An expectation value from energy bounds for a linear-plus-quadratic potential in five dimensions

(a) A particle in five dimensions has H = −∇² + V with V = r² − r/2 (ħ²/2m = 1). E₀ is its lowest energy. Enclose ⟨r²⟩₀, the average in the eigenstate of energy E₀.
(b) E₀ is its lowest energy with angular momentum ℓ = 2. The rest is as in (a).
(c) E₀ is its lowest energy with angular momentum ℓ = 3. The rest is as in (a).

Bounds are rounded outwards (lower ones down, upper ones up). Gaps and percentages come from the rounded numbers as printed.

(a) The ground state has no node, so work among radial states. Here ∇²ψ = ψ″ + 4ψ′/r, with weight r⁴.

If H + λO ≥ e, then E₀ + λ⟨O⟩₀ ≥ e. With an upper bound on E₀, each sign of λ bounds ⟨O⟩₀ from one side. Here O = r². The state ψ = e^(−a²r²/2) has ⟨rⁿ⁺²⟩/⟨rⁿ⟩ = (n + 5)/(2a²) and ⟨r⟩ = 8/(3√π·a), and kinetic energy 5a²/2. So ⟨H⟩ = 5a²/2 + 5/(2a²) − 4/(3√π·a), which has a minimum near a = 0.962, and a = 24/25 gives E₀ ≤ 288/125 + 3125/1152 − 25/(18√π) < 4.234. That decimal is used below.

For real W(r), integrating ‖ψ′ + Wψ‖² by parts gives H = A†A + U, with A = d/dr + W and U = V + div W − W², where div W = W′ + 4W/r (it is enough to treat ψ that vanish near r = 0). As A†A ≥ 0, H ≥ inf U, and a number lies under U if the difference can be written with no negative term.

With λ = 1/6, V becomes 7r²/6 − r/2. For W = r,
  div W = 5 and W² = r²
  U = r²/6 − r/2 + 5
  U − 37/8 = r²/6 − r/2 + 3/8 = (1/6)(r − 3/2)² ≥ 0
so H + (1/6)O ≥ 37/8 > 4.62. Hence ⟨O⟩₀ ≥ (37/8 − 4.234)/(1/6) = 1173/500 > 2.34.

With λ = −1/6, V becomes 5r²/6 − r/2. For W = 5r/6,
  div W = 25/6 and W² = 25r²/36
  U = 5r²/36 − r/2 + 25/6
  U − 223/60 = 5r²/36 − r/2 + 9/20 = (5/36)(r − 9/5)² ≥ 0
so H − (1/6)O ≥ 223/60 > 3.71. Hence ⟨O⟩₀ ≤ (223/60 − 4.234)/(−1/6) = 388/125 < 3.11.

So 2.34 ≤ ⟨r²⟩₀ ≤ 3.11, a gap of 46% of the observable's standard deviation (1.69). Numerically (uncertified) ⟨r²⟩₀ ≈ 2.704. On the same scale the lower bound misses it by 22%, and the upper by 24%.

(b) Writing ψ = r²Yf(r), with Y a spherical harmonic, makes f a radial function in 9 dimensions, with ∇²f = f″ + 8f′/r and weight r⁸.

The state f = e^(−a²r²/2) has ⟨rⁿ⁺²⟩/⟨rⁿ⟩ = (n + 9)/(2a²) and ⟨r⟩ = 128/(35√π·a), and kinetic energy 9a²/2. So ⟨H⟩ = 9a²/2 + 9/(2a²) − 64/(35√π·a), which has a minimum near a = 0.971, and a = 24/25 gives E₀ ≤ 2592/625 + 625/128 − 40/(21√π) < 7.956. That decimal is used below.

For real W(r), integrating ‖f′ + Wf‖² by parts gives H = A†A + U, with A = d/dr + W and U = V + div W − W², where div W = W′ + 8W/r (it is enough to treat f that vanish near r = 0).

With λ = 1/4, V becomes 5r²/4 − r/2. For W = 17r/16,
  div W = 153/16 and W² = 289r²/256
  U = 31r²/256 − r/2 + 153/16
  U − 4487/496 = 31r²/256 − r/2 + 16/31 = (31/256)(r − 64/31)² ≥ 0
so H + (1/4)O ≥ 4487/496 > 9.04. Hence ⟨O⟩₀ ≥ (4487/496 − 7.956)/(1/4) = 67603/15500 > 4.36.

With λ = −1/4, V becomes 3r²/4 − r/2. For W = 4r/5,
  div W = 36/5 and W² = 16r²/25
  U = 11r²/100 − r/2 + 36/5
  U − 1459/220 = 11r²/100 − r/2 + 25/44 = (11/100)(r − 25/11)² ≥ 0
so H − (1/4)O ≥ 1459/220 > 6.63. Hence ⟨O⟩₀ ≤ (1459/220 − 7.956)/(−1/4) = 7283/1375 < 5.30.

So 4.36 ≤ ⟨r²⟩₀ ≤ 5.30, a gap of 42% of the observable's standard deviation (2.23). Numerically (uncertified) ⟨r²⟩₀ ≈ 4.774. On the same scale the lower bound misses it by 19%, and the upper by 24%.

(c) Writing ψ = r³Yf(r), with Y a spherical harmonic, makes f a radial function in 11 dimensions, with ∇²f = f″ + 10f′/r and weight r¹⁰.

The state f = e^(−a²r²/2) has ⟨rⁿ⁺²⟩/⟨rⁿ⟩ = (n + 11)/(2a²) and ⟨r⟩ = 256/(63√π·a), and kinetic energy 11a²/2. So ⟨H⟩ = 11a²/2 + 11/(2a²) − 128/(63√π·a), which has a minimum near a = 0.974, and a = 29/30 gives E₀ ≤ 9251/1800 + 4950/841 − 1280/(609√π) < 9.840. That decimal is used below.

For real W(r), integrating ‖f′ + Wf‖² by parts gives H = A†A + U, with A = d/dr + W and U = V + div W − W², where div W = W′ + 10W/r (it is enough to treat f that vanish near r = 0).

With λ = 1/4, V becomes 5r²/4 − r/2. For W = 16r/15,
  div W = 176/15 and W² = 256r²/225
  U = 101r²/900 − r/2 + 176/15
  U − 447/40 = 101r²/900 − r/2 + 67/120 = (15/134)(r − 67/30)² + 17r²/60300 ≥ 0
so H + (1/4)O ≥ 447/40 > 11.17. Hence ⟨O⟩₀ ≥ (447/40 − 9.84)/(1/4) = 267/50 = 5.34.

With λ = −1/4, V becomes 3r²/4 − r/2. For W = 13r/16,
  div W = 143/16 and W² = 169r²/256
  U = 23r²/256 − r/2 + 143/16
  U − 3033/368 = 23r²/256 − r/2 + 16/23 = (23/256)(r − 64/23)² ≥ 0
so H − (1/4)O ≥ 3033/368 > 8.24. Hence ⟨O⟩₀ ≤ (3033/368 − 9.84)/(−1/4) = 14703/2300 < 6.40.

So 5.34 ≤ ⟨r²⟩₀ ≤ 6.40, a gap of 43% of the observable's standard deviation (2.46). Numerically (uncertified) ⟨r²⟩₀ ≈ 5.802. On the same scale the lower bound misses it by 19%, and the upper by 24%.